Three quarks of masses 8, 8 and 15 with a Coulomb strength of 0.4

In the 3D continuum (ħ = 1), with no exchange symmetry imposed, H = p₁²/16 + p₂²/16 + p₃²/30 + Σ (rᵢⱼ − 0.4/rᵢⱼ). Bound the lowest energy E at zero total momentum.

Final and intermediate bounds are rounded outwards (lower ones down, upper ones up), with their coefficients rounded in the safe direction. Gaps come from the printed numbers.

1. Sharing the kinetic energy. Each of these momenta is conjugate to its pair's separation, and is squared using p₁ + p₂ + p₃ = 0:
k₁₂ = p₁/2 − p₂/2, k₁₂² = p₁²/2 + p₂²/2 − p₃²/4
k₁₃ = 0.6p₁ − 0.4p₃, k₁₃² = 0.6p₁² − 0.24p₂² + 0.4p₃²
k₂₃ = 0.6p₂ − 0.4p₃, k₂₃² = −0.24p₁² + 0.6p₂² + 0.4p₃²
The kinetic energy is at least 0.0776k₁₂² + 0.0658k₁₃² + 0.0658k₂₃², term by term:
p₁²: (1/2)·0.0776 + 0.6·0.0658 − 0.24·0.0658 ≤ 1/16
p₂²: (1/2)·0.0776 − 0.24·0.0658 + 0.6·0.0658 ≤ 1/16
p₃²: −(1/4)·0.0776 + 0.4·0.0658 + 0.4·0.0658 ≤ 1/30

2. The pairs. H is at least the sum of three pair Hamiltonians, each its ak² plus its potential. If φu > 0 and Q = r(h − ε)(φu)/φ ≥ 0, then h ≥ ε, by Barta's inequality. The polynomial u is the series solution of Q = 0, cut off and rounded down.
As 0.0776 ≥ 1/12.9, pair 12 is at least h/12.9, with h = −∇² − 5.16/r + 12.9r.
ε = −0.73, φ = exp(−5.1r): Q = −ru″ − (2 − 10.2r)u′ + (5.04 − 25.28r + 12.9r²)u.
Then u = 1 + 2.52r + 2.18r² gives Q ≥ 0.0448r + 4.653r² − 22.61r³ + 28.12r⁴ ≥ 0, as 22.61² ≤ 4·4.653·28.12.
As 0.0658 ≥ 1/15.2, pairs 13 and 23 are each at least h/15.2, with h = −∇² − 6.08/r + 15.2r.
ε = −3.12, φ = exp(−5.6r): Q = −ru″ − (2 − 11.2r)u′ + (5.12 − 28.24r + 15.2r²)u.
Then u = 1 + 2.56r + 2.25r² gives Q ≥ 0.0392r + 4.825r² − 24.63r³ + 34.2r⁴ ≥ 0, as 24.63² ≤ 4·4.825·34.2.
So E ≥ −0.73/12.9 − 3.12/15.2 − 3.12/15.2 ≥ −0.468.

3. A Gaussian. Take ψ = exp(−(2r₁₂² + 3r₁₃² + 3r₂₃²)/2), and read its coefficients as conductances, with Laplacian
L = [5, −2, −3; −2, 5, −3; −3, −3, 6].
With node 3 grounded, its inverse is [5, 2; 2, 5]/21.
The resistances Rᵢⱼ are 6 (12), 5 (13) and 5 (23), over 21. Each component of rᵢⱼ has the variance Rᵢⱼ/2, so ⟨r⟩ = 2√(R/π) and ⟨1/r⟩ = 2/√(πR), while ⟨pᵢ²⟩ = 3Lᵢᵢ/2. The kinetic energy is (3/4)(5/8 + 5/8 + 6/15) = 1.2375, Σ⟨1/r⟩ = 2√(21/π)·(1/√6 + 1/√5 + 1/√5) ≥ 6.7359, and Σ⟨r⟩ = 2(√6 + √5 + √5)/√(21π) ≤ 1.7044.

4. The upper bound. Stretching that state by t gives ⟨H⟩ ≤ 1.2375/t² + 1.7044t − 2.6943/t. At t = 0.7, E ≤ −0.130.

Result: −0.468 ≤ E ≤ −0.130. The gap is 13.4% of the trial state's kinetic energy, 1.2375/0.7² ≈ 2.53. Exact pair levels, which guided each ε, would give −0.407, and a basis of Gaussians gives −0.319 (both uncertified).

Second case. With no exchange symmetry imposed, H = p₁²/16 + p₂²/16 + p₃²/30 + Σ (rᵢⱼ − 0.6/rᵢⱼ).

1. Sharing the kinetic energy. As in the last case.

2. The pairs.
As 0.0776 ≥ 1/12.9, pair 12 is at least h/12.9, with h = −∇² − 7.74/r + 12.9r.
ε = −10.52, φ = exp(−6.1r): Q = −ru″ − (2 − 12.2r)u′ + (4.46 − 26.69r + 12.9r²)u.
Then u = 1 + 2.23r + 1.74r² gives Q ≥ 0.0218r + 3.597r² − 17.68r³ + 22.44r⁴ ≥ 0, as 17.68² ≤ 4·3.597·22.44.
As 0.0658 ≥ 1/15.2, pairs 13 and 23 are each at least h/15.2, with h = −∇² − 9.12/r + 15.2r.
ε = −16.5, φ = exp(−5.9r): Q = −ru″ − (2 − 11.8r)u′ + (2.68 − 18.31r + 15.2r²)u.
Then u = 1 + 1.34r gives Q ≥ 1.093r − 9.336r² + 20.36r³ ≥ 0, as 9.336² ≤ 4·1.093·20.36.
So E ≥ −10.52/12.9 − 16.5/15.2 − 16.5/15.2 ≥ −2.987.

3. A Gaussian. As in the last case.

4. The upper bound. Stretching that state by t gives ⟨H⟩ ≤ 1.2375/t² + 1.7044t − 4.0415/t. At t = 0.54, E ≤ −2.320.

Result: −2.987 ≤ E ≤ −2.320. The gap is 15.7% of the trial state's kinetic energy, 1.2375/0.54² ≈ 4.24. Exact pair levels would give −2.922, and a basis of Gaussians gives −2.728 (both uncertified).